A ground-state bootstrap for a spin-½ chain with XZX, XZ and YY terms

Each site n ∈ ℤ has a spin ½, with Pauli matrices Xₙ, Yₙ, Zₙ, and

H = Σₙ [XₙZₙ₊₁Xₙ₊₂ + XₙZₙ₊₁ + 0.25 YₙYₙ₊₁].

Without a trial state, bound ⟨YₙYₙ₊₁⟩ and the energy per site, e, in every translation-invariant ground state.

Bounds are rounded outwards (lower ones down, upper ones up). Widths and percentages come from the printed bounds.

A ground state is stationary and no local operator A can lower its energy, so ⟨[H, A]⟩ = 0 and ⟨A†[H, A]⟩ ≥ 0. Here

[H, Xₙ] = 2i(Xₙ₋₁Yₙ − 0.25Yₙ₋₁Zₙ − 0.25ZₙYₙ₊₁ + Xₙ₋₁YₙXₙ₊₁),
[H, Yₙ] = 2i(−Xₙ₋₁Xₙ + ZₙZₙ₊₁ + Xₙ₋₂Zₙ₋₁Zₙ − Xₙ₋₁XₙXₙ₊₁ + ZₙZₙ₊₁Xₙ₊₂),
[H, Zₙ] = 2i(0.25Yₙ₋₁Xₙ + 0.25XₙYₙ₊₁ − YₙZₙ₊₁ − Xₙ₋₂Zₙ₋₁Yₙ − YₙZₙ₊₁Xₙ₊₂).

A semidefinite program over locally translation-invariant density matrices on four spins gives only ⟨YₙYₙ₊₁⟩ ≥ −1. Each line adds one equation, or the real part of one inequality, rescaled and with its strings translated to the origin. It was picked for its gain and brevity, from up to 12 violated ones tried at that step. Its value at the previous optimum and the program's new bound follow. Any last steps that gained almost nothing are left out.
- A = Z₁ − 2X₂ + iX₁Y₂: ⟨8X₁ + 14X₁Z₂ − 2Y₁Y₂ − 2Z₁X₂ − Y₁Y₃ + 16X₁Z₂X₃ − 8Y₁Y₂X₃ − 4Z₁X₂X₃⟩ ≤ −7 (was 1.00), and now ⟨YₙYₙ₊₁⟩ ≥ −0.949.
- A = X₁Y₂X₃: ⟨4X₁ + 4X₁X₂ + X₁Z₃ + Z₁X₃ − 4X₁Y₂Y₃X₄ + X₁Y₂Z₃Y₄ + Y₁Z₂Y₃X₄⟩ = 0 (was −0.47), and now ⟨YₙYₙ₊₁⟩ ≥ −0.942.

Starting afresh from ⟨YₙYₙ₊₁⟩ ≤ 1:
- A = Z₁ + 2X₂ − iX₁Y₂: ⟨8X₁ + 18X₁Z₂ + 14Y₁Y₂ + 6Z₁X₂ + Y₁Y₃ + 16X₁Z₂X₃ + 8Y₁Y₂X₃ + 4Z₁X₂X₃⟩ ≤ −9 (was 15.00), and now ⟨YₙYₙ₊₁⟩ ≤ 0.656.
- A = Z₁Y₂: ⟨X₁ + 4X₁Z₃ + Y₁X₂Y₃ + 4Z₁Z₂Z₃ − 4X₁Z₂Y₃Y₄ + 4Z₁Z₂Z₃X₄⟩ = 0 (was 2.58), and now ⟨YₙYₙ₊₁⟩ ≤ 0.607.
- A = X₁Y₂: ⟨4X₁ + Z₁ + 4X₁X₂ − 4X₁Y₂Y₃ − 4X₁Z₂Z₃ + Y₁Z₂Y₃ − 4X₁Z₂Z₃X₄⟩ = 0 (was −1.78), and now ⟨YₙYₙ₊₁⟩ ≤ 0.583.
- A = Y₁Z₂: ⟨X₁ + 4Z₁ + 4Z₁X₃ − 4X₁X₂Z₃ + Y₁X₂Y₃ − 4Y₁Y₂Z₃ + 4X₁Z₂Z₃Z₄ − 4Y₁Y₂Z₃X₄⟩ = 0 (was 1.55), and now ⟨YₙYₙ₊₁⟩ ≤ 0.567.

Starting afresh from e ≤ 1.420:
- A = Y₂ + iX₁X₂: ⟨4X₁ + 8X₁Z₂ + Y₁Y₂ + 4X₁Y₂Y₃ + 10X₁Z₂X₃⟩ ≤ −4 (was 16.30), and now e ≤ 0.158.
- A = Z₁ + X₂ − iX₁Y₂: ⟨4X₁ + 11X₁Z₂ + 7Y₁Y₂ + 5Z₁X₂ + Y₁Y₃ + 10X₁Z₂X₃ + 4Y₁Y₂X₃ + 4Z₁X₂X₃⟩ ≤ −5 (was 2.52), and now e ≤ −0.042.
- A = X₁ − Z₂ + iZ₁Y₂: ⟨4X₁ − 5X₁Z₂ − 3Y₁Y₂ + Z₁X₂ − Y₁Y₃ + 4Z₁Z₃ − 4X₁X₂Z₃ + 4X₁Y₂Y₃ − 12X₁Z₂X₃ + 4Z₁Z₃X₄⟩ ≥ 1 (was −5.62), and now e ≤ −0.104.

The state may be averaged over complex conjugation and over the Pauli strings that commute with H, which settles many equations. With the remaining ones that fit the window (for single strings A within it), and the inequalities of all A on k adjacent spins, the bounds are as follows. Widths are those of e, relative to the estimate |e| ≈ 1.28544 from the trial state below.

spins | k | equations | ⟨YₙYₙ₊₁⟩ | e | width / |e| | time
3 | 1 | 1 | −1 to 1 | −1.350 to 0.098 | 113% | 0.04 s
4 | 2 | 6 | −0.890 to 0.461 | −1.307 to −0.482 | 64% | 0.08 s
5 | 3 | 28 | −0.107 to 0.202 | −1.2907 to −1.171 | 9.3% | 1 s
6 | 3 | 120 | 0.034 to 0.179 | −1.2907 to −1.229 | 4.8% | 30 s

A matrix-product state of bond dimension 32 has ⟨YₙYₙ₊₁⟩ = 0.1501 and proves e ≤ −1.28544. On five spins:

conditions | ⟨YₙYₙ₊₁⟩
equations only | −0.736 to 1
equations, k = 1 | −0.736 to 0.774
equations, k = 2 | −0.699 to 0.378
equations, k = 3 | −0.107 to 0.202
e ≤ −1.28544 only | 0.010 to 0.194
equations, k = 3, e ≤ −1.28544 | 0.038 to 0.166

The interval from commutators, of width 0.309, is 1.7 times wider than the one from the trial energy, of width 0.184. On five spins positivity alone gives e ≥ −1.2907, and commutators add nothing to these digits. Without a trial state, the best bounds are 0.034 ≤ ⟨YₙYₙ₊₁⟩ ≤ 0.179 and −1.2907 ≤ e ≤ −1.229. They come from the first table's row for six spins. The programs' certificates are not printed.